Raising a lower bound for paired electrons, a few operators at a time: 8 electrons in 7 orbitals of carbodiimide with its N1–C–N3 angle at 180°

Carbodiimide (CH₂N₂, SMILES N=C=N, with its heavy atoms numbered from the left), with its N1–C–N3 angle set to 180°. Bond lengths in Å: N1–C, C–N3 1.20. We keep 8 electrons in 7 localized RHF/6-31G orbitals, and freeze the other 14. Filled in the mean field: 1 = σ(N1–C), 2 = π(N1–C), 3 = sp(N1), 4 = π(C–N3). Empty: 5 = π*′(N1–C–N3), 6 = π*(N1–C–N3), 7 = σ*(N1–C).

We keep only the states in which every orbital is empty or holds a pair (seniority zero), so that each orbital is a pseudospin. Let b_p remove the pair from orbital p, and n_p = b_p†b_p. Operators on different orbitals commute, b_p b_p = 0 and b_p b_p† = 1 − n_p. Then H = Σ ε_p n_p + Σ_(p<q) [V_pq n_p n_q + K_pq (b_p†b_q + b_q†b_p)], where ε is the energy of a pair, V the repulsion of two pairs and K the exchange integral. It is defined by these rounded values, in millihartree, and any others are zero.
ε1 = −8778, ε2 = −6849, ε3 = −6779, ε4 = −5046, ε5 = −5620, ε6 = −5618, ε7 = −5724
V12 = 2181, V13 = 2054, V14 = 1354, V15 = 2010, V16 = 2005, V17 = 2730, V23 = 1971, V24 = 1160, V25 = 1612, V26 = 1609, V27 = 2229, V34 = 995, V35 = 1521, V36 = 1520, V37 = 2142, V45 = 1612, V46 = 1609, V47 = 1376, V56 = 1859, V57 = 2011, V67 = 2008
K12 = 74, K13 = 43, K14 = 10, K15 = 28, K16 = 28, K17 = 163, K23 = 41, K24 = 3, K25 = 68, K26 = 69, K27 = 33, K34 = 11, K35 = 48, K36 = 48, K37 = 35, K45 = 68, K46 = 69, K47 = 10, K56 = 26, K57 = 42, K67 = 42

E₀ is the lowest energy of this H for 4 pairs. Leaving out states can only raise the energy, so a lower bound for this H is not one for the whole active space. ⟨H⟩ is linear in the moments, the expectation values of normal-ordered products. As H is real, we can take the state to be real, so that a product and its adjoint have the same moment. Minimizing ⟨H⟩ over all values of the moments that meet a chosen set of necessary conditions is a semidefinite program, and gives a lower bound (the moment or sum-of-squares hierarchy, or bootstrap).

The conditions that we impose are:
- Products of occupations have the moments of some probability distribution over determinants with 4 pairs. Any other moment has the box bounds ±0.5.
- The square O†O has ⟨O†O⟩ ≥ 0 for every real combination O of the operators in a chosen basis, so that their moment matrix ⟨A†B⟩ is positive semidefinite. The basis can hold products of b, b† and n on up to two orbitals. The matrix has a block for each change in the number of pairs: b (with nb), b† (with nb†), b†b (with 1, n and nn), bb and b†b†. A moment enters the program when it first appears in H or in a condition, so a larger basis can bring new unknowns. So we test a candidate on the known part of its matrix, leaving out the operators whose products with it are new moments.

This H is small enough to diagonalize, so we do that first. To make a trial state, we take the main kets of the exact lowest state, and optimize and round their amplitudes. This trial state, which we don't normalize, gives an upper bound. Its kets list the orbitals that hold a pair.
ψ = 500|1 2 3 4⟩ − 31|1 2 3 5⟩ − 31|1 2 3 6⟩ − 31|1 3 4 6⟩ − 30|1 3 4 5⟩ − 25|2 3 4 7⟩ − 16|1 2 4 5⟩ − 16|1 2 4 6⟩ − 6|1 2 4 7⟩ − 6|1 3 4 7⟩ − 4|2 3 4 5⟩ − 4|2 3 4 6⟩ + 4|1 3 5 6⟩ + 2|1 2 5 6⟩ + 2|1 4 5 6⟩ + 2|2 3 5 7⟩ + 2|3 4 5 7⟩ + 2|2 3 6 7⟩ + 2|3 4 6 7⟩
Its energy is U ≈ −17766.206, and its correlation energy, counted from its first ket, is 29. The orbitals hold 1.99, 1.98, 2.00, 1.98, 0.02, 0.02 and 0.01 electrons. By the gap we mean U minus the lower bound, and by a gain or loss a rise or fall of the lower bound. We also use E₀ to judge our progress and decide when to stop.

We start with these operators in the basis:
Block b†: b1†, b2†, b3†, b4†, b5†, b6†, b7†
The bound is then −17861.1.

At each step we look for single operators or small groups that would rule out the current minimizer, and shortlist them, mainly by cheap estimates that use ψ. We try each candidate by solving again, and keep the one that raises the bound most per operator. Those that we show or work through are picked afterwards: the winner, and a sample that favours large gains and violations. Choices are made before rounding, and ties or very near ties are broken arbitrarily. Gains, losses and computed bounds follow from the rounded gaps, so a very small gain or loss shows as zero. Moments, matrix entries, weights and other diagnostics are each rounded from unrounded values, so they can disagree in the last digits, or show as zero when small. Numbers are computed in floating point unless they are called proved. Proved bounds are rounded outwards, and the windows between them come from the printed numbers, as do percentages. By the minimizer we mean the optimal moments, taken near their analytic centre if they aren't unique.

The dual solution is a certificate: it writes ⟨H⟩ as the bound plus nonnegative terms, such as weighted squares. A term's slack is its value in ψ, so the slacks add up to the gap and show where the bound, or ψ, falls short. In a tight certificate, an operator's square can therefore have a large weight only if the operator nearly annihilates ψ. A certificate's split into squares isn't unique, so squares that we quote in different places can come from different splits.

Step 1. The gap is 94.9. We try 25 candidates, and show 8.
Terms with most slack, taking at most one from each block: the square of b1† + 0.76 b7† + 0.75 b6† + 0.75 b5† + … with weight 32 has 45; 44(0.5 + ⟨b5†b7⟩) has 22.
(a) The minimizer has ⟨b5†b7⟩ = −0.5 (0.00 in ψ; coefficient 84 in ⟨H⟩, counting every term with this moment), ⟨n7⟩ = 0 and ⟨n5n7⟩ = 0. For O = n7b5† + 0.4 b7†,
⟨O†O⟩ = [⟨n7⟩ − ⟨n5n7⟩] + 0.16[1 − ⟨n7⟩] + 0.8⟨b5†b7⟩ = 0.00 + 0.16 − 0.40 = −0.24, against 0.16 in ψ.
Adding n7b5† would bring in 5 new moments, and constrain ⟨b5†b7⟩, whose box-bound term has slack 22. It gains 34.9.
(b) The minimizer has ⟨b6†b7⟩ = −0.5 (0.00 in ψ; coefficient 84 in ⟨H⟩) and ⟨n6n7⟩ = 0. For O = n7b6† + 0.4 b7†,
⟨O†O⟩ = [⟨n7⟩ − ⟨n6n7⟩] + 0.16[1 − ⟨n7⟩] + 0.8⟨b6†b7⟩ = 0.00 + 0.16 − 0.40 = −0.24, against 0.16 in ψ.
Adding n7b6† would bring in 5 new moments, and constrain ⟨b6†b7⟩, whose box-bound term has slack 22. It gains 34.9.
(c) The minimizer has ⟨b5†b6⟩ = −0.49 (0.01 in ψ; coefficient 52 in ⟨H⟩), ⟨n5⟩ = 0.00 and ⟨n6⟩ = 0.01. For O = b5 + b6 + b7,
⟨O†O⟩ = ⟨n5⟩ + ⟨n6⟩ + ⟨n7⟩ + 2⟨b5†b6⟩ + 2⟨b5†b7⟩ + 2⟨b6†b7⟩ = 0.00 + 0.01 + 0.00 − 0.98 − 1.00 − 1.00 = −2.97, against 0.04 in ψ.
Adding b5, b6 and b7 would constrain ⟨b5†b7⟩ and ⟨b6†b7⟩, whose box-bound terms have slack 22 + 22 = 44. They gain 86.6.
Gains from other candidates: n5 and b5†b7 → 36.2; b7†b5 and n7 → 36.2; b5 and b7 → 36.2; n6b5† → 12.3; n5b7† and n7b5† → 36.2.
We keep n7b5†. The new certificate has n7b5† in the square of n7b5† + 0.04 b7†, with weight 1011, and its cross terms with n7b5† supply 73 of the coefficient 84 of ⟨b5†b7⟩ in ⟨H⟩.

Step 2. The gap is 60.0. We try 17 candidates, and show 8.
(a) The minimizer has ⟨b6†b7⟩ = −0.5 (0.00 in ψ; coefficient 84 in ⟨H⟩), ⟨n6⟩ = 0.01 and ⟨n7⟩ = 0.00. For O = b6 + b7,
⟨O†O⟩ = ⟨n6⟩ + ⟨n7⟩ + 2⟨b6†b7⟩ = 0.01 + 0.00 − 1.00 = −0.99, against 0.01 in ψ.
Adding b6 and b7 would constrain ⟨b6†b7⟩, whose box-bound term has slack 36. They gain 36.1.
(b) The minimizer has ⟨n6n7⟩ = 0. For O = n6b7† + 0.4 b6†,
⟨O†O⟩ = [⟨n6⟩ − ⟨n6n7⟩] + 0.16[1 − ⟨n6⟩] + 0.8⟨b6†b7⟩ = 0.01 + 0.16 − 0.40 = −0.23, against 0.17 in ψ.
Adding n6b7† would bring in 5 new moments, and constrain ⟨b6†b7⟩, whose box-bound term has slack 36. It gains 29.6.
(c) For O = n6 + b6†b7,
⟨O†O⟩ = ⟨n6⟩ + [⟨n7⟩ − ⟨n6n7⟩] + 2⟨b6†b7⟩ = 0.01 + 0.00 − 1.00 = −0.99, against 0.01 in ψ.
Adding n6 and b6†b7 would constrain ⟨b6†b7⟩, whose box-bound term has slack 36. They gain 36.1.
Gains from other candidates: b5, b6 and b7 → 51.7; n5b6† → 12.7; n5b7† → 1.3; n6b7† and n7b6† → 36.1; n7b6† → 32.5.
We keep n7b6†.

In tables, O combines the new operators, and perhaps some already in the basis, so that its square has a negative average at the minimizer.

Step 3. The gap is 27.52. We try 17 candidates, and show 9.
Terms with most slack: 28(0.5 + ⟨b5†b6⟩) has 14; the square of b1† + 0.81 n7b5† + 0.81 n7b6† + 0.33 b3† + … with weight 316 has 8.
The off-diagonal moments that lower the minimizer's energy most, relative to ψ, are ⟨b5†b6⟩ = −0.5 (0.01 in ψ; coefficient 52 in ⟨H⟩), ⟨b1†b7⟩ = −0.073 (−0.050 in ψ; coefficient 326 in ⟨H⟩) and ⟨b6†b7⟩ = −0.07 (0.00 in ψ; coefficient 84 in ⟨H⟩).
The minimizer has ⟨b5†b6⟩ = −0.5 (0.01 in ψ; coefficient 52 in ⟨H⟩), ⟨n5⟩ = 0.01, ⟨n6⟩ = 0.01 and ⟨n5n6⟩ = 0.01. For O = n5 + b5†b6,
⟨O†O⟩ = ⟨n5⟩ + [⟨n6⟩ − ⟨n5n6⟩] + 2⟨b5†b6⟩ = 0.01 + 0.00 − 1.00 = −0.99, against 0.03 in ψ.
Adding n5 and b5†b6 would constrain ⟨b5†b6⟩, whose box-bound term has slack 14.4. They gain 14.36.
Other candidates:
add | O | ⟨O†O⟩ | in ψ | gain
b6†b5, n6 | b6†b5 + n6 | −1.0 | 0.03 | 14.37
b7†b5, b7†b6 | b7†b5 + b7†b6 | −1.0 | 0.03 | 14.24
b5, b6 | b5 + b6 | −1.0 | 0.03 | 14.10
n5b6† | n5b6† + 0.4 b5† | −0.24 | 0.17 | 13.73
n5b6†, n6b5† | n5b6† + n6b5† | −1.0 | 0.03 | 15.49
n6b5† | n6b5† + 0.4 b6† | −0.24 | 0.17 | 13.64
n5b7† | n5b7† + n7b5† | −0.13 | 0.014 | 3.63
n6b7† | n6b7† + n7b6† | −0.13 | 0.014 | 3.61
We keep n5b6†. The new certificate has n5b6† in the square of n7b5† − 0.69 n5b6† − 0.65 n7b6† − 0.07 b5† + …, with weight 297, and its cross terms with n5b6† supply 28 of the coefficient 52 of ⟨b5†b6⟩ in ⟨H⟩.

If a square averages to −v at the minimizer, forcing it up to zero should raise the bound by about kv²/2, where k is its stiffness. A new operator often gains more than that, since it allows other squares too. One extra solve gives the stiffness of every square: 1/k = gᵀ(∇²Φ)⁻¹g, where g is the gradient of that average with respect to the independent moments, and Φ = −μ Σ log det is the interior-point solver's barrier, summed over the blocks and scalar inequalities, at the central path's point with μ = gap/200. These estimates can be a poor guide, so we leave them out at steps where box bounds account for much of the gap, and out of a step's table, or its set of worked examples, if that has an estimate far above the gap.

Step 4. The gap is 13.79. We try 25 candidates, and show 9.
Terms with most slack: the square of b1† + 0.87 n7b6† + 0.84 n7b5† + 0.34 b3† + … with weight 383 has 7.5.
(a) The minimizer has ⟨b5†b6⟩ = −0.10 (0.01 in ψ; coefficient 52 in ⟨H⟩), ⟨n5⟩ = 0.02, ⟨n6⟩ = 0.01, ⟨n7⟩ = 0.00, ⟨n5n6⟩ = 0.01, ⟨n5n7⟩ = 0, ⟨b5†b7⟩ = −0.05, ⟨b6†b7⟩ = −0.05 and ⟨n5b6†b7⟩ = −0.02. For O = n5 + b5†b6 + 0.6 b5†b7,
⟨O†O⟩ = ⟨n5⟩ + [⟨n6⟩ − ⟨n5n6⟩] + 0.36[⟨n7⟩ − ⟨n5n7⟩] + 2⟨b5†b6⟩ + 1.2⟨b5†b7⟩ + 1.2[⟨b6†b7⟩ − ⟨n5b6†b7⟩] = 0.02 + 0.00 + 0.00 − 0.20 − 0.06 − 0.04 = −0.28, against 0.039 in ψ.
Adding n5, b5†b6 and b5†b7 would give the enlarged matrix the lowest eigenvalue −0.11, whose eigenvector's square has stiffness 890, which suggests a gain of 5.4. They gain 4.43.
(b) The minimizer has ⟨b6†b7⟩ = −0.047 (0.00 in ψ; coefficient 84 in ⟨H⟩) and ⟨n6n7⟩ = 0. For O = n6b7† + n7b6†,
⟨O†O⟩ = [⟨n6⟩ − ⟨n6n7⟩] + [⟨n7⟩ − ⟨n6n7⟩] + 2⟨b6†b7⟩ = 0.010 + 0.000 − 0.094 = −0.084, against 0.014 in ψ.
Adding n6b7† would bring in 5 new moments, and give eigenvalue −0.047 and stiffness 2300, so we expect 2.5. It gains 2.04.
(c) For O = n6b5† + 0.9 n5b6†,
⟨O†O⟩ = [⟨n6⟩ − ⟨n5n6⟩] + 0.81[⟨n5⟩ − ⟨n5n6⟩] + 1.8⟨b5†b6⟩ = 0.000 + 0.008 − 0.180 = −0.172, against 0.031 in ψ.
Adding n6b5† would bring in 5 new moments, and give eigenvalue −0.10 and stiffness 540, so we expect 2.7. It gains 1.76.
Gains from other candidates: b7†b5, b7†b6 and n7 → 5.49; b5, b6 and b7 → 5.49; n7b1† → 0.63; n5b2† → 0.20; n5b4† → 0.66; n5b7† → 1.93.
We keep n6b7†. The new certificate has n6b7† in the square of n7b6† + 0.36 n6b7† + 0.09 n5b6† + …, with weight 90, and its cross terms with n6b7† supply 65 of the coefficient 84 of ⟨b6†b7⟩ in ⟨H⟩.

Step 5. The gap is 11.75. We try 26 candidates, and show 9.
(a) The minimizer has ⟨b5†b6⟩ = −0.09 (0.01 in ψ; coefficient 52 in ⟨H⟩), ⟨n5⟩ = 0.02, ⟨n6⟩ = 0.01 and ⟨n5n6⟩ = 0.01. For O = b5†b6 + 0.9 n5,
⟨O†O⟩ = [⟨n6⟩ − ⟨n5n6⟩] + 0.81⟨n5⟩ + 1.8⟨b5†b6⟩ = 0.000 + 0.016 − 0.162 = −0.146, against 0.031 in ψ.
Adding n5 and b5†b6 would give eigenvalue −0.086 and stiffness 850, so we expect 3.1. They gain 2.05.
(b) For O = n5b6† + n6b5†,
⟨O†O⟩ = [⟨n5⟩ − ⟨n5n6⟩] + [⟨n6⟩ − ⟨n5n6⟩] + 2⟨b5†b6⟩ = 0.010 + 0.000 − 0.180 = −0.170, against 0.034 in ψ.
Adding n6b5† would bring in 4 new moments, and give eigenvalue −0.10 and stiffness 660, so we expect 3.3. It gains 2.21.
Gains from other candidates: b6†b5 and n6 → 2.10; b7†b5 and b7†b6 → 1.85; b5 and b6 → 1.85; b5, b6 and b7 → 3.45; n6b1† → 0.86; n5b2† → 0.41; n6b2† → 0.94.
We keep n6b5†. The new certificate has n6b5† in the square of n7b5† − 0.23 n5b6† − 0.13 n6b5† + 0.04 b7† + …, with weight 497, and its cross terms with n6b5† supply 29 of the coefficient 52 of ⟨b5†b6⟩ in ⟨H⟩.

Step 6. The gap is 9.54. We try 25 candidates, and show 7.
Terms with most slack: the square of n7b5† + 0.72 b1† + 0.25 b3† + 0.2 b2† + … with weight 701 has 5.4.
Off the diagonal, the energy is lowered most by ⟨b1†b7⟩ = −0.076 (−0.050 in ψ; coefficient 326 in ⟨H⟩), ⟨b5†b7⟩ = −0.04 (0.00 in ψ; coefficient 84 in ⟨H⟩), ⟨b4†b6⟩ = −0.077 (−0.062 in ψ; coefficient 138 in ⟨H⟩) and ⟨b4†b5⟩ = −0.075 (−0.062 in ψ; coefficient 136 in ⟨H⟩).
add | lowest eigenvector of the enlarged matrix | eigenvalue −v | eigenvector's square in ψ | k | kv²/2 | gain
b6†b1, b6†b5, b6†b7 | 0.7 b6†b7 + 0.7 b6†b5 + 0.06 b6†b1 | −0.041 | 0.0054 | 2700 | 2.3 | 4.99
b6†b5, b6†b7 | 0.7 b6†b5 + 0.7 b6†b7 | −0.038 | 0.0071 | 2700 | 1.9 | 1.49
n6b1† | 0.8 b1† − 0.5 n6b1† + 0.06 b7† − 0.03 n6b7† + … | −0.0035 | 0.00049 | 350000 | 2.1 | 0.94
n7b1† | 0.8 n7b1† + 0.5 b1† + 0.1 b7† + … | −0.0092 | 0.0012 | 55000 | 2.3 | 1.32
n2b4† | 0.8 b2† − 0.6 n2b4† − 0.2 b4† | −0.0014 | 0.00013 | 93000 | 0.09 | 0.10
n5b7† | 0.7 n7b5† + 0.7 n5b7† − 0.2 n6b7† + … | −0.035 | 0.0083 | 2600 | 1.6 | 1.54
b1†b6†, b6†b7† | b1†b6† + 0.08 b6†b7† | −0.0056 | 0.00070 | 140000 | 2.2 | 0.92
We keep b6†b1, b6†b5 and b6†b7. To see why b6†b7 and b6†b1 go together, note that b6†b7|2 3 4 7⟩ = b6†b1|1 2 3 4⟩. These kets have amplitudes −25 and 500 in ψ, so they cancel in b6†b7 + 0.05 b6†b1. Its square averages to 0.00029 in ψ, against 0.0028 for b6†b7 alone. The new certificate has b6†b1 in the square of b6†b7 + 0.05 b6†b1 + 0.04 b6†b5, with weight 988, and its cross terms with b6†b1 supply 104 of the coefficient 326 of ⟨b1†b7⟩ in ⟨H⟩.

Step 7. The gap is 4.55. We try 30 candidates, and show 7.
Slack in each block or other part of the certificate, leaving out any that rounds to zero: determinants 1.17, b†b 0.38, b† 3.00.
Terms with most slack: the square of b2† + b4† + 0.8 b3† + 0.71 b1† + … with weight 109 has 1.6; the square of b6†b7 + 0.05 b6†b1 + 0.04 b6†b5 with weight 988 has 0.38; 91⟨n1n2n3n5⟩ has 0.34.
Off the diagonal, the energy is lowered most by ⟨b4†b6⟩ = −0.074 (−0.062 in ψ; coefficient 138 in ⟨H⟩), ⟨b4†b5⟩ = −0.073 (−0.062 in ψ; coefficient 136 in ⟨H⟩) and ⟨b2†b7⟩ = −0.027 (−0.012 in ψ; coefficient 66 in ⟨H⟩).
add | eigenvector | −v | in ψ | k | kv²/2 | gain
b6†b4 | b6†b5 + 0.07 b6†b4 + 0.04 b6†b7 | −0.0046 | 0.0049 | 43000 | 0.45 | 0.35
n6 | 0.9 b6†b7 + 0.4 n6 + 0.06 b6†b5 + 0.05 b6†b1 | −0.0027 | 0.0030 | 220000 | 0.80 | 0.36
n7b1† | 0.8 n7b1† + 0.5 b1† + 0.07 b7† + … | −0.0045 | 0.00003 | 82000 | 0.83 | 0.28
n5b4† | 0.8 b4† − 0.5 n5b4† + 0.06 b6† + … | −0.0034 | 0.00017 | 200000 | 1.2 | 0.68
n5b4†, n6b4† | 0.7 n5b4† − 0.7 n6b4† − 0.05 b6† + 0.05 b5† + … | −0.0055 | 0.00015 | 200000 | 3.0 | 1.94
n6b4† | 0.8 b4† − 0.5 n6b4† + 0.06 b5† + … | −0.0034 | 0.00023 | 210000 | 1.2 | 0.69
b4†b5†, b5†b6† | b4†b5† + 0.07 b5†b6† | −0.0056 | 0.00016 | 79000 | 1.2 | 0.68
We keep n5b4† and n6b4†.

Step 8. The gap is 2.612. We try 31 candidates, and show 12.
Slack by part: determinants 0.13, b†b 0.32, b† 2.16.
(a) The minimizer has ⟨b6†b7⟩ = −0.006 (0.001 in ψ; coefficient 84 in ⟨H⟩). For A = b6†b7, B = n6 and C = b6†b1,
⟨A†A⟩ = ⟨n7⟩ − ⟨n6n7⟩ = 0.0027
⟨A†B⟩ = ⟨b6†b7⟩ = −0.0062, ⟨B†B⟩ = ⟨n6⟩ = 0.015
⟨A†C⟩ = ⟨b1†b7⟩ − ⟨n6b1†b7⟩ = −0.051, ⟨B†C⟩ = ⟨b1†b6⟩ = −0.009, ⟨C†C⟩ = ⟨n1⟩ − ⟨n1n6⟩ = 0.98
So O = A + 0.4B + 0.06C has ⟨O†O⟩ = −0.0029, against 0.0026 in ψ.
Adding n6 would give eigenvalue −0.0036 and stiffness 120000, so we expect 0.78. It gains 0.421.
(b) The minimizer has ⟨n6b5†b7⟩ = −0.0048 (0.000 in ψ; coefficient 0 in ⟨H⟩), ⟨n5n6⟩ = 0.000 and ⟨n6n7⟩ = 0. For O = n6b5 + n6b7,
⟨O†O⟩ = ⟨n5n6⟩ + ⟨n6n7⟩ + 2⟨n6b5†b7⟩ = 0.0000 + 0.0000 − 0.0096 = −0.0096, against 0.0001 in ψ.
Adding n6b5 and n6b7 would give eigenvalue −0.0048 and stiffness 62000, so we expect 0.71. They gain 0.211.
(c) The minimizer has ⟨n5b4†b7⟩ = −0.0082 (0.000 in ψ; coefficient 0 in ⟨H⟩), ⟨n5⟩ = 0.0051 (0.0085 in ψ), ⟨n4n5⟩ = 0.001, ⟨n5n7⟩ = 0.001, ⟨b4†b5⟩ = −0.064 and ⟨b5†b7⟩ = −0.005. For O = n5b4† + 0.8 n5b7† + 0.1 b5†,
⟨O†O⟩ = [⟨n5⟩ − ⟨n4n5⟩] + 0.64[⟨n5⟩ − ⟨n5n7⟩] + 0.01[1 − ⟨n5⟩] + 1.6⟨n5b4†b7⟩ + 0.2⟨b4†b5⟩ + 0.16⟨b5†b7⟩ = 0.0041 + 0.0026 + 0.0099 − 0.0131 − 0.0128 − 0.0008 = −0.0101, against 0.0071 in ψ.
Adding n5b7† would bring in the new moments ⟨n5b1†b7⟩, ⟨n5b2†b7⟩ and ⟨n5b3†b7⟩, and give eigenvalue −0.012 and stiffness 800, so we expect 0.058. It gains 0.197.
Gains from other candidates: b5†b7 and n5n6 → 0.311; b6†b2, b6†b4 and n6 → 1.010; b6†b2 and n6 → 0.680; b6†b4 and n6 → 0.732; n5b2† → 0.098; n6b2† → 0.098; n7b2† → 0.028; n6b3† → 0.009; b5b6 and b6b7 → 0.211.
We keep n6. The new certificate has n6 in the square of b6†b7 + 0.36 b6†b5 + 0.21 n6 + 0.06 b6†b1, with weight 177, and its cross terms with n6 supply 73 of the coefficient 84 of ⟨b6†b7⟩ in ⟨H⟩.

Step 9. The gap is 2.191. We try 31 candidates, and show 6.
Terms with most slack: the square of b6†b7 + 0.2 b6†b5 + 0.12 n6 + 0.05 b6†b1 with weight 446 has 0.8; the square of b2† + 0.9 b3† + 0.47 b4† + 0.32 b1† + … with weight 519 has 0.7.
Off the diagonal, the energy is lowered most by ⟨b2†b7⟩ = −0.027 (−0.012 in ψ; coefficient 66 in ⟨H⟩), ⟨b5†b6⟩ = −0.008 (0.009 in ψ; coefficient 52 in ⟨H⟩), ⟨b3†b7⟩ = −0.023 (−0.012 in ψ; coefficient 70 in ⟨H⟩) and ⟨b5†b7⟩ = −0.005 (0.001 in ψ; coefficient 84 in ⟨H⟩).
add | eigenvector | −v | in ψ | k | kv²/2 | gain
n5 | 0.9 b6†b7 − 0.5 n5 + 0.04 b6†b1 + … | −0.0016 | 0.0020 | 14000 | 0.018 | 0.056
b6†b2 | 0.8 b6†b5 + 0.5 n6 + 0.2 b6†b7 + 0.09 b6†b2 | −0.0076 | 0.0094 | 17000 | 0.49 | 0.259
b6†b4 | 0.8 b6†b5 + 0.5 n6 + 0.1 b6†b7 + 0.09 b6†b4 + … | −0.0077 | 0.0090 | 16000 | 0.47 | 0.311
n6b2† | 0.8 b2† − 0.5 n6b2† + 0.05 b5† + … | −0.0029 | 0.00020 | 56000 | 0.24 | 0.080
n5b3† | 0.9 n5b3† + 0.4 b3† − 0.2 n5b4† − 0.2 b4† + … | −0.0014 | 0.00005 | 18000 | 0.018 | 0.015
n5b7† | 0.7 n5b7† + 0.5 n5b4† + 0.5 b4† + 0.3 n7b5† + … | −0.012 | 0.0048 | 780 | 0.056 | 0.173
We keep b6†b4. Note that b6†b5|1 2 3 5⟩ = b6†b4|1 2 3 4⟩. These kets have amplitudes −31 and 500 in ψ, so they cancel in b6†b5 + 0.062 b6†b4. Its square averages to 0.0046 in ψ, against 0.0084 for b6†b5 alone. The new certificate has b6†b4 in the square of b6†b7 + 0.41 b6†b5 + 0.2 n6 + 0.04 b6†b4 + …, with weight 164, and its cross terms with b6†b4 supply 13 of the coefficient 20 of ⟨b4†b7⟩ in ⟨H⟩.

Step 10. The gap is 1.880. We try 27 candidates, and show 8.
(a) The minimizer has ⟨b5†b6⟩ = 0 (0.009 in ψ; coefficient 52 in ⟨H⟩). For A = b6†b5, B = n6, C = b6†b2 and D = b6†b4,
⟨A†A⟩ = ⟨n5⟩ − ⟨n5n6⟩ = 0.0055
⟨A†B⟩ = ⟨b5†b6⟩ = 0, ⟨B†B⟩ = ⟨n6⟩ = 0.014
⟨A†C⟩ = ⟨b2†b5⟩ − ⟨n6b2†b5⟩ = −0.062, ⟨B†C⟩ = ⟨b2†b6⟩ = −0.063, ⟨C†C⟩ = ⟨n2⟩ − ⟨n2n6⟩ = 0.98
⟨A†D⟩ = ⟨b4†b5⟩ − ⟨n6b4†b5⟩ = −0.061, ⟨B†D⟩ = ⟨b4†b6⟩ = −0.064, ⟨C†D⟩ = ⟨b2†b4⟩ − ⟨n6b2†b4⟩ = 0.00, ⟨D†D⟩ = ⟨n4⟩ − ⟨n4n6⟩ = 0.98
So O = A + 0.6B + 0.1C + 0.1D has ⟨O†O⟩ = −0.010, against 0.0028 in ψ.
Adding b6†b2 would bring in the new moment ⟨n6b1†b2⟩, and give eigenvalue −0.0073 and stiffness 36000, so we expect 1.0. It gains 0.278.
(b) The minimizer has ⟨n6b5†b7⟩ = −0.0047 (0.000 in ψ; coefficient 0 in ⟨H⟩), ⟨n7⟩ = 0.003 and ⟨n5n6⟩ = 0.0002. For O = n6b5 + 0.8 b7,
⟨O†O⟩ = ⟨n5n6⟩ + 0.64⟨n7⟩ + 1.6⟨n6b5†b7⟩ = 0.0002 + 0.0019 − 0.0075 = −0.0054, against 0.0019 in ψ.
Adding b7 and n6b5 would give eigenvalue −0.0035 and stiffness 41000, so we expect 0.25. They gain 0.129.
(c) The minimizer has ⟨n5⟩ = 0.0057 (0.0085 in ψ), ⟨n2n5⟩ = 0.0048 and ⟨b2†b5⟩ = −0.063. For O = n5b2† + 0.06 b5†,
⟨O†O⟩ = [⟨n5⟩ − ⟨n2n5⟩] + 0.0036[1 − ⟨n5⟩] + 0.12⟨b2†b5⟩ = 0.0009 + 0.0036 − 0.0076 = −0.0031, against 0.00004 in ψ.
Adding n5b2† would bring in 6 new moments, and give eigenvalue −0.0047 and stiffness 4900, so we expect 0.054. It gains 0.038.
Gains from other candidates: n6b5 and n6b7 → 0.173; n6b2† → 0.049; n7b2† → 0.027; n5b3† → 0.002; b5b6 and b6b7 → 0.173.
We keep b6†b2. Note that b6†b5|1 3 4 5⟩ = b6†b2|1 2 3 4⟩. These kets have amplitudes −30 and 500 in ψ, so they cancel in b6†b5 + 0.06 b6†b2. Its square averages to 0.0049 in ψ, against 0.0084 for b6†b5 alone. The new certificate has b6†b2 in the square of b6†b5 + 0.96 b6†b7 + 0.45 n6 + 0.11 b6†b2 + …, with weight 31.

Step 11. The gap is 1.602. We try 27 candidates, and show 7.
Slack by part: box bounds 0.03, determinants 0.06, b†b 0.53, b† 0.98.
Off the diagonal, the energy is lowered most by ⟨b3†b7⟩ = −0.023 (−0.012 in ψ; coefficient 70 in ⟨H⟩), ⟨b2†b7⟩ = −0.024 (−0.012 in ψ; coefficient 66 in ⟨H⟩) and ⟨b1†b7⟩ = −0.0514 (−0.0500 in ψ; coefficient 326 in ⟨H⟩).
add | eigenvector | −v | in ψ | k | kv²/2 | gain
b1†b2 | 0.7 b1†b2 + 0.7 n6 + … | −0.49 | 0.006 | 8.4 | 1.0 | 0.439
b2†b1 | 0.7 b2†b1 + 0.7 n6 + 0.03 b6†b2 | −0.49 | 0.007 | 8.4 | 1.0 | 0.436
n6b1, n6b2 | 0.7 n6b2 + 0.7 n6b1 | −0.49 | 0.007 | 8.4 | 1.0 | 0.435
n6b1† | 0.7 n6b1† + 0.7 b2† + 0.03 b6† + 0.03 b5† + … | −0.50 | <0.001 | 8.5 | 1.1 | 0.452
n6b1†, n6b2† | 0.6 n6b1† + 0.6 n6b2† + 0.4 b1† + 0.4 b2† + … | −0.81 | 0.001 | 3.2 | 1.0 | 0.463
n6b2† | 0.7 b1† + 0.7 n6b2† + 0.03 b6† + … | −0.50 | <0.001 | 8.4 | 1.1 | 0.459
b1†b6†, b2†b6† | 0.7 b1†b6† − 0.7 b2†b6† | −0.50 | 0.002 | 8.4 | 1.1 | 0.447
We keep n6b2†.

Step 12. The gap is 1.143. We try 25 candidates, and show 10.
Terms with most slack: the square of b3† + 0.66 b1† + 0.43 n7b5† + 0.4 n6b2† + … with weight 251 has 0.41; the square of b6†b7 + 0.11 b6†b5 + 0.09 n6 + 0.05 b6†b1 + … with weight 764 has 0.26.
(a) The minimizer has ⟨n6b5†b7⟩ = −0.0039 (0.000 in ψ; coefficient 0 in ⟨H⟩), ⟨b5†b7⟩ = −0.0026 (0.001 in ψ; coefficient 84 in ⟨H⟩), ⟨n5⟩ = 0.0085, ⟨n6⟩ = 0.0102, ⟨n7⟩ = 0.0027, ⟨n5n6⟩ = 0.0002, ⟨n5n7⟩ = 0.0009, ⟨n6n7⟩ = 0 and ⟨n5n6n7⟩ = 0. For O = n7b5† + 0.4 n5b7† + 0.4 n6b7† + 0.3 n6b5†,
⟨O†O⟩ = [⟨n7⟩ − ⟨n5n7⟩] + 0.16[⟨n5⟩ − ⟨n5n7⟩] + 0.16[⟨n6⟩ − ⟨n6n7⟩] + 0.09[⟨n6⟩ − ⟨n5n6⟩] + 0.8⟨b5†b7⟩ + 1.28⟨n6b5†b7⟩ + 0.6[⟨n6n7⟩ − ⟨n5n6n7⟩] + 0.32[⟨n5n6⟩ − ⟨n5n6n7⟩] = 0.00555 (diagonal) − 0.00701 (cross terms) = −0.00146, against 0.0075 in ψ.
Adding n5b7† would bring in 4 new moments, and give eigenvalue −0.0022 and stiffness 3000, so we expect 0.007. It gains 0.045.
(b) For A = n5b3† and B = n5b4†,
⟨A†A⟩ = ⟨n5⟩ − ⟨n3n5⟩ = 0.00094
⟨A†B⟩ = ⟨n5b3†b4⟩ = 0.00216, ⟨B†B⟩ = ⟨n5⟩ − ⟨n4n5⟩ = 0.0040
So O = A − 0.5B has ⟨O†O⟩ = −0.00022, against 0.000025 in ψ.
Adding n5b3† would bring in 7 new moments, and give eigenvalue −0.00024 and stiffness 30000, so we expect 0.001. It gains 0.003.
(c) For O = n6b5 + n6b7,
⟨O†O⟩ = ⟨n5n6⟩ + ⟨n6n7⟩ + 2⟨n6b5†b7⟩ = 0.0002 + 0.0000 − 0.0078 = −0.0076, against 0.00013 in ψ.
Adding n6b5 and n6b7 would give eigenvalue −0.0038 and stiffness 41000, so we expect 0.30. They gain 0.171.
Gains from other candidates: b5†b7 → 0.058; b6†b3 → 0.055; n5n6 → 0.006; b1, b7 and n6b5 → 0.160; n6b3† → 0.009; n4b6† → 0.024; b5b6 and b6b7 → 0.171.
We keep n6b5 and n6b7. The new certificate has n6b5 in the square of n6b7 + 0.04 n6b5, with weight 970.

Step 13. The gap is 0.972. We try 29 candidates, and show 9.
Slack by part: determinants 0.20, b†b 0.28, b 0.03, b† 0.46.
add | eigenvector | −v | in ψ | k | kv²/2 | gain
n5 | 0.9 b6†b7 − 0.4 n5 + 0.05 b6†b1 + … | −0.0022 | 0.0014 | 1100 | 0.003 | 0.002
b6†b3 | 0.8 n6 + 0.5 b6†b5 + 0.1 b6†b7 + 0.05 b6†b3 + … | −0.0019 | 0.00034 | 140000 | 0.25 | 0.087
n5n6 | 0.7 b6†b7 − 0.7 n5n6 + 0.04 b6†b1 + … | −0.0051 | 0.00012 | 600 | 0.008 | 0.002
n6b4 | 0.8 n6b5 + 0.5 n6b7 + 0.3 n6b4 | −0.00018 | 0.00015 | 830000 | 0.013 | 0.028
n6b3† | 0.8 n6b3† + 0.5 b3† + 0.04 b6† + … | −0.0013 | 0.00007 | 22000 | 0.019 | 0.010
n4b5† | 0.9 n5b4† + 0.3 n4b5† + 0.2 n6b5† − 0.2 b5† + … | −0.00012 | 0.00013 | 2300000 | 0.017 | 0.018
n4b6† | 0.9 n6b4† + 0.3 n4b6† + 0.2 n5b6† − 0.2 b6† + … | −0.00016 | 0.00021 | 2200000 | 0.028 | 0.024
n5b7† | 0.6 n5b7† + 0.4 n5b4† − 0.4 n7b6† + 0.4 b4† + … | −0.0031 | 0.0031 | 480 | 0.002 | 0.003
b3†b7†, b5†b7†, b6†b7† | b3†b7† + 0.03 b5†b7† + 0.03 b6†b7† | −0.0019 | 0.00001 | 54000 | 0.10 | 0.042
We keep b6†b3.

Step 14. The gap is 0.885. We try 29 candidates, and show 7.
add | eigenvector | −v | in ψ | k | kv²/2 | gain
b1†b3 | 0.7 b1†b3 + 0.7 n6 + … | −0.49 | 0.006 | 7.8 | 0.94 | 0.474
b1†b6, b3†b6 | 0.7 b1†b6 + 0.7 b3†b6 | −0.50 | 0.001 | 7.8 | 1.0 | 0.482
b3†b1 | 0.7 b3†b1 + 0.7 n6 + … | −0.49 | 0.005 | 7.8 | 0.94 | 0.476
n6b1, n6b3 | 0.7 n6b1 + 0.7 n6b3 + … | −0.49 | 0.008 | 7.8 | 0.94 | 0.545
n6b1† | 0.7 b3† + 0.7 n6b1† + … | −0.50 | <0.001 | 7.8 | 1.0 | 0.485
n6b3† | 0.7 b1† + 0.7 n6b3† + … | −0.50 | <0.001 | 7.8 | 1.0 | 0.484
b1†b6†, b3†b6† | 0.7 b1†b6† − 0.7 b3†b6† | −0.50 | 0.001 | 7.8 | 1.0 | 0.482
We keep n6b1†.

Step 15. The gap is 0.400. We try 28 candidates, and show 13.
Terms with most slack: the square of n6b1† + 0.99 n6b2† + 0.59 b3† + 0.56 n6b4† + … with weight 380 has 0.12; the square of n6b7 + 0.03 n6b5 with weight 1151 has 0.036.
(a) The minimizer has ⟨n5b4†b6⟩ = −0.00109 (−0.0006 in ψ; coefficient 0 in ⟨H⟩), ⟨n4n5⟩ = 0.0047 and ⟨n5n6⟩ = 0.00014. For O = n5b6 + 0.2 n5b4,
⟨O†O⟩ = ⟨n5n6⟩ + 0.04⟨n4n5⟩ + 0.4⟨n5b4†b6⟩ = 0.000140 + 0.000188 − 0.000436 = −0.000108, against 0.000041 in ψ.
Adding n5b4 and n5b6 would give eigenvalue −0.00011 and stiffness 7500000, so we expect 0.045. They gain 0.045, and separately they gain 0.000 and 0.000.
(b) The minimizer has ⟨n1n6⟩ = 0.0090 (0.0086 in ψ) and ⟨n6b1†b7⟩ = −0.00078 (−0.00049 in ψ; coefficient 0 in ⟨H⟩). For A = n7b1†, B = n6b1†, C = n6b7† and D = b7†,
⟨A†A⟩ = ⟨n7⟩ − ⟨n1n7⟩ = 0.002573
⟨A†B⟩ = ⟨n6n7⟩ − ⟨n1n6n7⟩ = 0, ⟨B†B⟩ = ⟨n6⟩ − ⟨n1n6⟩ = 0.000140
⟨A†C⟩ = ⟨n6b1†b7⟩ = −0.00078, ⟨B†C⟩ = ⟨n6b1†b7⟩ = −0.00078, ⟨C†C⟩ = ⟨n6⟩ − ⟨n6n7⟩ = 0.0091
⟨A†D⟩ = ⟨b1†b7⟩ = −0.05043, ⟨B†D⟩ = ⟨n6b1†b7⟩ = −0.00078, ⟨C†D⟩ = ⟨n6⟩ − ⟨n6n7⟩ = 0.0091, ⟨D†D⟩ = 1 − ⟨n7⟩ = 0.997
So O = A + 0.6B + 0.1C + 0.05D has ⟨O†O⟩ = −0.000042, against 0.000070 in ψ.
Adding n7b1† would bring in 7 new moments, and give eigenvalue −0.000062 and stiffness 7000000, so we expect 0.013. It gains 0.056.
(c) The minimizer has ⟨n6b2†b5⟩ = −0.00140 (−0.0006 in ψ; coefficient 0 in ⟨H⟩) and ⟨n2n6⟩ = 0.0051. For O = n6b5 + 0.3 n6b2,
⟨O†O⟩ = ⟨n5n6⟩ + 0.09⟨n2n6⟩ + 0.6⟨n6b2†b5⟩ = 0.00014 + 0.00046 − 0.00084 = −0.00024, against 0.00017 in ψ.
Adding n6b2 would give eigenvalue −0.00028 and stiffness 760000, so we expect 0.030. It gains 0.039.
Gains from other candidates: n7 → 0.007; n6n7 → 0.045; n6b1 → 0.053; n6b4 → 0.051; n7b3† → 0.034; n4b5† → 0.044; n4b6† → 0.046; n5b7† → 0.003; b4b6 and b5b6 → 0.042; b3†b7†, b5†b7† and b6†b7† → 0.034.
We keep n7b1†.

Step 16. The gap is 0.344. We try 29 candidates, and show 6.
add | eigenvector | −v | in ψ | k | kv²/2 | gain
n5n6 | 0.6 n5n6 − 0.6 b6†b7 + 0.4 b6†b5 + 0.3 n6 + … | −0.00021 | 0.000018 | 83000 | 0.002 | 0.082
n6n7 | 0.7 n6n7 − 0.7 b6†b5 − 0.09 n6 − 0.05 b6†b4 + … | −0.00039 | 0.000052 | 350000 | 0.027 | 0.026
n5b4, n5b6 | n5b6 + 0.2 n5b4 + 0.03 n6b7 + … | −0.000084 | 0.000040 | 11000000 | 0.039 | 0.038
n6b2 | 0.9 n6b5 + 0.4 n6b7 + 0.3 n6b2 | −0.00036 | 0.00013 | 780000 | 0.051 | 0.053
n7b3† | 0.8 b3† − 0.5 n7b3† + 0.03 b5† + 0.03 b6† + … | −0.00062 | 0.000006 | 310000 | 0.060 | 0.031
b3†b7†, b5†b7†, b6†b7† | b3†b7† + 0.03 b5†b7† + 0.03 b6†b7† | −0.0010 | <0.00001 | 120000 | 0.060 | 0.031
We keep n5n6. The new certificate has n5n6 in the square of b6†b5 + n6 + 0.77 n5n6 + 0.13 b6†b4 + …, with weight 407.

With 20 operators added, the bound is −17766.468 and the gap is 0.262. We stop here to keep the program small.

Gains from completing one block: b†b → 0.180; b → 0.178; b† → 0.173; bb → 0.116; b†b† → 0.022.
Putting every allowed operator into the basis would leave a gap of 0.082.

To see which of the first 15 choices still matter, we take each out of the final basis in turn:
operators | gain when added | loss if removed now
n7b5† | 34.9 | 0.152
n7b6† | 32.5 | 0.137
n5b6† | 13.73 | 0.187
n6b7† | 2.04 | 1.368
n6b5† | 2.21 | 1.637
b6†b1, b6†b5, b6†b7 | 4.99 | 6.04
n5b4†, n6b4† | 1.94 | 0.562
n6 | 0.421 | 1.107
b6†b4 | 0.311 | 0.526
b6†b2 | 0.278 | 0.937
n6b2† | 0.459 | 0.488
n6b5, n6b7 | 0.171 | 0.019
b6†b3 | 0.087 | 0.668
n6b1† | 0.485 | 0.617
n7b1† | 0.056 | 0.083

The sum-of-squares certificate for the conditions that we chose, rounded to rational numbers and verified in exact arithmetic, proves E₀ ≥ −17766.468. These are some of its main squares:
weight | operator | slack
5214 | n7b1† − 0.51 b1† + 0.16 n6b1† + … | 0.019
1785 | b6†b7 + 0.05 b6†b1 + … | 0.029
579 | n6b4† − 0.52 b4† + 0.15 n6b5† − 0.07 n5b6† + … | 0.018
518 | n6b2† − 0.5 b2† + 0.17 n6b5† − 0.09 n5b6† + … | 0.028
407 | b6†b5 + n6 + 0.77 n5n6 + 0.13 b6†b4 + … | 0.018
389 | n5b6† − 0.96 n6b5† − 0.13 b1† − 0.11 n7b5† + … | 0.028
Note that n6|1 2 3 6⟩ = b6†b4|1 2 3 4⟩. These kets have amplitudes −31 and 500 in ψ, so they cancel in n6 + 0.062 b6†b4. Its square averages to 0.0049 in ψ, against 0.0087 for n6 alone.

With the trial state, we have proved −17766.468 ≤ E₀ ≤ −17766.206, a window of 0.262, or 0.90% of ψ's correlation energy. Our earlier diagonalization gave E₀ ≈ −17766.289, so the lower bound is off by 0.179 and the upper by 0.083.